Building the Kantorovich potential of four electrons on 9 sites of a square lattice

A finite lattice model has four electrons, at most one per site. The sites are A (2,0), B (0,1), C (1,1), D (2,1), E (0,2), F (1,2), G (2,2), H (1,3), J (2,3):

      A
  B C D
  E F G
    H J

The Coulomb pair energy 120/r is rounded to w = 120, 85, 60, 54, 42, 40, 38 at squared distances r² = 1, 2, 4, 5, 8, 9, 10. The mean occupations are ρ = A 0.2, B 0.2, C 0.8, D 0.4, E 0.2, F 0.4, G 0.8, H 0.2, J 0.8. A plan is a mixture of configurations (lists of occupied sites) with these means, and V is the least mean repulsion of any plan. No quantum state with these occupations has less.

The pair energies are
   B   C   D   E   F   G   H   J
A 54  85 120  42  54  60  38  40
B    120  60 120  85  54  54  42
C        120  85 120  85  60  54
D             54  85 120  54  60
E                120  60  85  54
F                    120 120  85
G                         85 120
H                            120

Given any potential u on the sites, call a configuration's repulsion minus its sum of u its net energy. If c is the lowest of the 126 net energies, averaging gives V ≥ c + Σ u_i ρ_i. Start from the potential of ρ less the one unit of charge nearest the site (its own first), rounded: u = A 162, B 180, C 253, D 260, E 189, F 298, G 288, H 221, J 224. The lowest is BDFJ, with c = 417 − 180 − 260 − 298 − 224 = −545, so V ≥ −545 + 985.6 = 440.6.

If every lowest configuration has at most k electrons in a set S, but ρ(S) > k, raising u on S by δ gains δ(ρ(S) − k), until a fuller configuration ties. Each step scans many sets for an S with a large gain. It lists the configurations that are lowest, then one that ties with them soonest and its present net energy.
1. S = CFG has ρ = 2 but gets 1 from BDFJ. CFGJ has 3 there, at 584 − 253 − 298 − 288 − 224 = −479, so δ = 66/2 = 33. Now u = (162, 180, 286, 260, 189, 331, 321, 221, 224), c = −578, V ≥ 473.6.
2. S = ADEGJ has ρ = 2.4 but gets 2 from BDFJ, CFGJ. CEGJ has 3 there, at 458 − 286 − 189 − 321 − 224 = −562, so δ = 16. Now u = (178, 180, 286, 276, 205, 331, 337, 221, 240), c = −610, V ≥ 480.
3. S = DGHJ has ρ = 2.2 but gets 2 from BDFJ, CEGJ, CFGJ. CDGH has 3 there, at 524 − 286 − 276 − 337 − 221 = −596, so δ = 14. Now u = (178, 180, 286, 290, 205, 331, 351, 235, 254), c = −638, V ≥ 482.8.
4. S = ABCDGJ has ρ = 3.2 but gets 3 from BDFJ, CDGH, CEGJ, CFGJ. ACGJ has 4 there, at 444 − 178 − 286 − 351 − 254 = −625, so δ = 13. Now u = (191, 193, 299, 303, 205, 331, 364, 235, 267), c = −677, V ≥ 485.4.

The lowest configurations can now be mixed into ρ, and such a plan attains the bound:
probability | configuration | repulsion | sum of u
0.2 | ACGJ | 85 + 60 + 40 + 85 + 54 + 120 = 444 | 1121
0.2 | BDFJ | 60 + 85 + 42 + 85 + 60 + 85 = 417 | 1094
0.2 | CDGH | 120 + 85 + 60 + 120 + 54 + 85 = 524 | 1201
0.2 | CEGJ | 85 + 85 + 54 + 60 + 54 + 120 = 458 | 1135
0.2 | CFGJ | 120 + 85 + 54 + 120 + 85 + 120 = 584 | 1261
Hence V = 0.2·444 + 0.2·417 + 0.2·524 + 0.2·458 + 0.2·584 = 485.4, which is 101.44 below the mean field, Σ_{i<j} w_ij ρ_i ρ_j = 586.84. Relative to that 101.44, the gap was 44% initially, 12% after step 1, 5.3% after step 2 and 2.6% after step 3.